Five particles with springs and Coulomb repulsion: the lowest level of each permutation symmetry

Five particles of equal mass move in the three-dimensional continuum at zero total momentum, with H = Σpᵢ²/2m + Σv(rᵢⱼ) over 10 pairs and v(r) = r² + 3/r. Units are ħ = m = 1. Functions of their positions are sorted by Young diagrams, from the symmetric [5] to the antisymmetric [1,1,1,1,1]. Bound the bottom E of the spectrum for each diagram. Which orderings follow?

Bounds are rounded outwards (lower ones down, upper ones up). Gaps come from the printed numbers.

Pairs. At zero total momentum H is the sum over pairs of ap² + v with a = 2/5 (Hall–Post), so an even pair is above that operator's lowest even level, and an odd pair above its lowest odd one. These are at least 5.095 and 5.678. On average, even pairs outnumber odd ones by the diagram's content, Σ(column − row).
Stars. H is also half the sum, over each choice of a central particle, of the others moving independently around it in ap² + v with a = 1/4 (Lévy-Leblond). They must fill its levels as if each column of the diagram were one kind of fermion. Let Fₙ be the sum of the lowest n states; labels such as 1p count the levels within a partial wave. A column of length n then contributes [(5 − n)Fₙ + nFₙ₋₁]/2. The lowest states are at or above 4.838 (1s) and 5.217 (1p ×3).
diagram | content | even, odd pairs | pairs: E ≥
[5] | 10 | 10, 0 | 50.95
[4,1] | 5 | 7.5, 2.5 | 52.40
[3,2] | 2 | 6, 4 | 53.28
[3,1,1] | 0 | 5, 5 | 53.86
[2,2,1] | −2 | 4, 6 | 54.44
[2,1,1,1] | −5 | 2.5, 7.5 | 55.32
[1,1,1,1,1] | −10 | 0, 10 | 56.78
Stars beat pairs for none of these; for [1,1,1,1,1] they give 2.5 F₄ ≥ 51.22.

Upper bounds come from one determinant for each column, a product that has exactly that symmetry because the columns fill nested sets of oscillator orbitals, the lowest being exp(−r²/2s), filled in the order x, y, z, xx, xy, xz, yy, …. With Q quanta, their internal kinetic energy is (Q + 6)/2s, and their potential energy is a sum of Talmi integrals Iₖ, the means of v in the densities r²ᵏ exp(−r²/2s). As v is convex in r², any tangent α + λr² lies below it, and that solvable problem bounds E from the same side (envelope theory). The gap to the best lower bound is relative to the trial state's kinetic energy.
diagram | Q | ⟨V⟩ | s | E ≤ | envelope: E ≥ | gap
[5] | 0 | 10I₀ | 0.649 | 53.81 | 45.30 | 62%
[4,1] | 1 | (15/2)I₀ + (5/2)I₁ | 0.582 | 55.15 | 47.16 | 46%
[3,2] | 2 | (23/4)I₀ + (7/2)I₁ + (3/4)I₂ | 0.534 | 56.64 | 49.18 | 45%
[3,1,1] | 2 | 5I₀ + 5I₁ | 0.531 | 56.15 | 49.18 | 30%
[2,2,1] | 3 | (7/2)I₀ + (11/2)I₁ + I₂ | 0.494 | 57.57 | 51.33 | 34%
[2,1,1,1] | 3 | (5/2)I₀ + (15/2)I₁ | 0.489 | 56.88 | 51.33 | 17%
[1,1,1,1,1] | 5 | (81/8)I₁ − (11/4)I₂ + (21/8)I₃ | 0.44 | 60.10 | 55.93 | 27%

What follows. The bounds order 8 of the 21 pairs of diagrams, through chains of these steps: [5] is below [3,1,1], [2,2,1] and [2,1,1,1]; [4,1] is below [2,1,1,1] and [1,1,1,1,1]; [3,2] and [3,1,1] are below [1,1,1,1,1].